Moment hierarchy for the spin-1/2 Heisenberg model on the pendant-spin ruby lattice, J = (1, 1, 1)

Spins 1/2 sit on the infinite ruby lattice with one extra site hanging from every site. Its 2D cell has twelve sites (A1 to A6, B1 to B6), and A4(0,1) is A4 shifted by (0,1) cells. Each cell's 18 bonds form three symmetry classes:
class 1, J₁ = 1: A1–A3, A1–A6, A2–A4, A2–A5, A3–A6, A4–A5 (making triangles)
class 2, J₂ = 1: A1–A2, A1–A4(0,1), A2–A3(−1,0), A3–A5(0,1), A4–A6(−1,0), A5–A6 (making hexagons)
class 3, J₃ = 1: A1–B1, A2–B2, A3–B6, A4–B3, A5–B4, A6–B5 (to the pendant sites, making dimers)
H = Σ J Sᵢ·Sⱼ counts each bond once, with ħ = 1. Bound the ground-state energy per site, e.

Bounds and proved ranges are rounded outwards (lower ends down, upper ends up), and a tiny safety margin can shift even round values. Gaps and percentages come from the printed numbers.

Let c₁, c₂, c₃ be the means of ⟨S·S⟩ over each class. Then e = 0.5 c₁ + 0.5 c₂ + 0.5 c₃. Squares give a first bound. Their four-spin terms cancel by S×S = iS, and an unbonded pair is given its extreme S·S.
Let S be A1's spin, and L₁ the sum over A3, A6, L₂ the sum over A2, A4(0,1) and L₃ the spin of B1. For U = −2S − 0.2 L₁ − 0.2 L₂ − 0.5 L₃ + iS×(0.4 L₁ + 0.4 L₂ + L₃) and V = 1 + S·(0.4 L₁ + 0.4 L₂ + L₃),
  0 ≤ U†·U + V² = 4 + 2.88 S·L₁ + 2.88 S·L₂ + 6S·L₃ + 0.16 L₁² + 0.32 L₁·L₂ + 0.8 L₁·L₃ + 0.16 L₂² + 0.8 L₂·L₃ + L₃².
On average S·L₁ = 2c₁, S·L₂ = 2c₂, S·L₃ = c₃, L₁² = 1.5 + 2c₁, L₁·L₂ ≤ 1, L₁·L₃ ≤ 0.5, L₂² ≤ 2, L₂·L₃ ≤ 0.5 and L₃² = 0.75, so 6.08 c₁ + 5.76 c₂ + 6c₃ ≥ −6.43.
Multiplying by 1/12 gives e ≥ −0.53584 + R, with the remainder R = −0.00667 c₁ + 0.02 c₂ (rounded away from zero). Since c₁ ≤ 1/4 and c₂ ≥ −3/4, R ≥ −0.01667. So e ≥ −0.5526.

Any state bounds e from above. These repeat a unit along the given cell vectors, perhaps with commuting or disjoint gates on top, so that interval arithmetic can evaluate them on the infinite lattice.
optimized unit | repeated by | e ≤
24 unentangled spins | (1,0) (1,−2) | −0.2916
24 spins with 36 commuting gates exp(−iθSᶻSᶻ), one a bond, in local axes | (1,0) (1,−2) | −0.4258
two 12-site clusters | (1,0) (1,−2) | −0.4343
one 12-site cluster joined by two 4-site gates | (1,0) (0,1) | −0.4521

The matrix ⟨P†Q⟩ over any list of operators is positive semidefinite in every state. A ground state averaged over symmetries keeps its energy, so entries can be equated under translations and 12 point operations, and many vanish or coincide by spin symmetries and time reversal. Optimizing over the remaining entries, or moments, is a semidefinite program, whose dual certificate is verified in interval arithmetic. Lists are centred on A1 and B1, with 1 included, and reach is the sum of an operator's sites' distances from the centre, in bonds. For example, with A1, A3, A2 as sites 0 to 2, the matrix's real part, summed over components, includes
P \ Q | S₀ | S₁ | S₂ | iS₀×S₁ | iS₀×S₂
S₀ | 3/4 | c₁ | c₂ | −c₁ | −c₂
S₁ | c₁ | 3/4 | ⟨S₁·S₂⟩ | c₁ | 0
S₂ | c₂ | ⟨S₁·S₂⟩ | 3/4 | 0 | c₂
iS₀×S₁ | −c₁ | c₁ | 0 | 3/8 − (1/2)c₁ | (1/2)⟨S₁·S₂⟩
iS₀×S₂ | −c₂ | 0 | c₂ | (1/2)⟨S₁·S₂⟩ | 3/8 − (1/2)c₂

rung | operators added (how many at each centre) | moments | e ≥ | relative gap to −0.4521 | uncertified c₁, c₂, c₃ | seconds
1 | Sᵢ to reach 1 (6+2) | 8 | −0.9376 | 107% | −0.38, −0.75, −0.75 | <0.1
2 | Sᵢ to reach 3 (38+18) | 77 | −0.9376 | 107% | −0.38, −0.75, −0.75 | <0.1
3 | Sᵢ·Sⱼ on bonds to reach 4 (23+6) | 129 | −0.6422 | 42% | −0.23, −0.47, −0.58 | <0.1
4 | Sᵢ×Sⱼ on bonds to reach 6 (51+23) | 404 | −0.4858 | 7.5% | −0.17, −0.28, −0.52 | 0.2
5 | rank-2 SᵢSⱼ on bonds to reach 4 (23+6) | 404 | −0.4858 | 7.5% | −0.17, −0.28, −0.52 | 0.2
6 | products of spins two steps apart to reach 3 (87+12) | 1213 | −0.4823 | 6.7% | −0.17, −0.26, −0.54 | 1
7 | three-spin products to reach 2 (40+0) | 1363 | −0.4789 | 5.9% | −0.15, −0.26, −0.55 | 2
8 | Sᵢ to reach 4 (66+38); Sᵢ·Sⱼ on bonds to reach 6 (51+23); Sᵢ×Sⱼ on bonds to reach 10 (145+92); rank-2 SᵢSⱼ on bonds to reach 6 (51+23); three-spin products to reach 4 (128+16) | 4353 | −0.4750 | 5.1% | −0.15, −0.25, −0.55 | 51
Rank 2 is the symmetric traceless part of the tensor product, and pairs two steps apart get all three products. Three-spin products live on connected triples, as Sᵢ(Sⱼ·Sₖ) and Sᵢ·(Sⱼ×Sₖ). The levels of a two-arm star require c₂ + c₃ ≥ −1, but rungs 1, 2 and 3 have −1.50, −1.50 and −1.05. Rung 4 has −0.80.

Starting from rung 7's −0.4789, each group of operators is either dropped or extended by one shell, and the extensions' gains were used to choose rung 8:
operators | e ≥ if dropped | next reach (how many) | moments | e ≥ if extended
Sᵢ | −0.4878 | 4 (66+38) | 1820 | −0.4784
Sᵢ·Sⱼ on bonds | −0.4790 | 5 (47+20) | 1576 | −0.4789
Sᵢ×Sⱼ on bonds | −0.4877 | 7 (87+47) | 1920 | −0.4773
rank-2 SᵢSⱼ on bonds | −0.4789 | 5 (47+20) | 1576 | −0.4789
products of spins two steps apart | −0.4811 | 4 (216+63) | 2840 | −0.4781
three-spin products | −0.4823 | 3 (96+16) | 1566 | −0.4773
Adding Sᵢ·Sⱼ on bonds gained 0.2954 at first, but only 0.0001 of that is lost by dropping them now.

Rung 8 raises the −0.5526 worked out above to −0.4750, with a separate certificate that isn't printed. So −0.4750 ≤ e ≤ −0.4521, which is 0.1605 to 0.1834 below the unentangled state's −0.2916. Diagonalizing 12 sites with periods (1,0) (0,1) gives an uncertified −0.4489, which the upper bound rules out for the infinite lattice. Minimizing and maximizing a mean under rung 7 and e ≤ −0.4521 bounds it too.
symmetry-averaged mean | rung 8, uncertified | best trial state | proved range
c₁ | −0.148 | −0.127 | −0.225 to −0.044
c₂ | −0.249 | −0.144 | −0.382 to −0.089
c₃ | −0.553 | −0.634 | −0.696 to −0.360
S·S on A1–B5 (2 steps) | 0.115 | not run | 0.000 to 0.145
S·S on A1–A5 (2 steps) | 0.086 | not run | −0.043 to 0.179
S·S on A1–B4 (3 steps) | −0.089 | not run | −0.258 to 0.080
S·S on A1–B3 (3 steps) | −0.063 | not run | not run
S·S on A1–B4(1,0) (4 steps) | 0.093 | not run | not run

At other values of J₃, rung 7 and a state with commuting gates, its repeating unit and angles chosen afresh for each row, give these bounds, beside the rung's uncertified means:
J₃ | e ≥ | e ≤ | relative gap | c₁ | c₂ | c₃ | S·S on A1–B5
0.25 | −0.3219 | −0.2779 | 16% | −0.19 | −0.39 | −0.26 | 0.11
0.5 | −0.3622 | −0.3172 | 14% | −0.18 | −0.35 | −0.38 | 0.12
0.75 | −0.4152 | −0.3666 | 13% | −0.17 | −0.31 | −0.47 | 0.12
1.25 | −0.5514 | −0.4942 | 12% | −0.13 | −0.21 | −0.61 | 0.11
1.5 | −0.6304 | −0.5715 | 10% | −0.12 | −0.17 | −0.65 | 0.10
2 | −0.7998 | −0.7499 | 6.7% | −0.09 | −0.12 | −0.70 | 0.08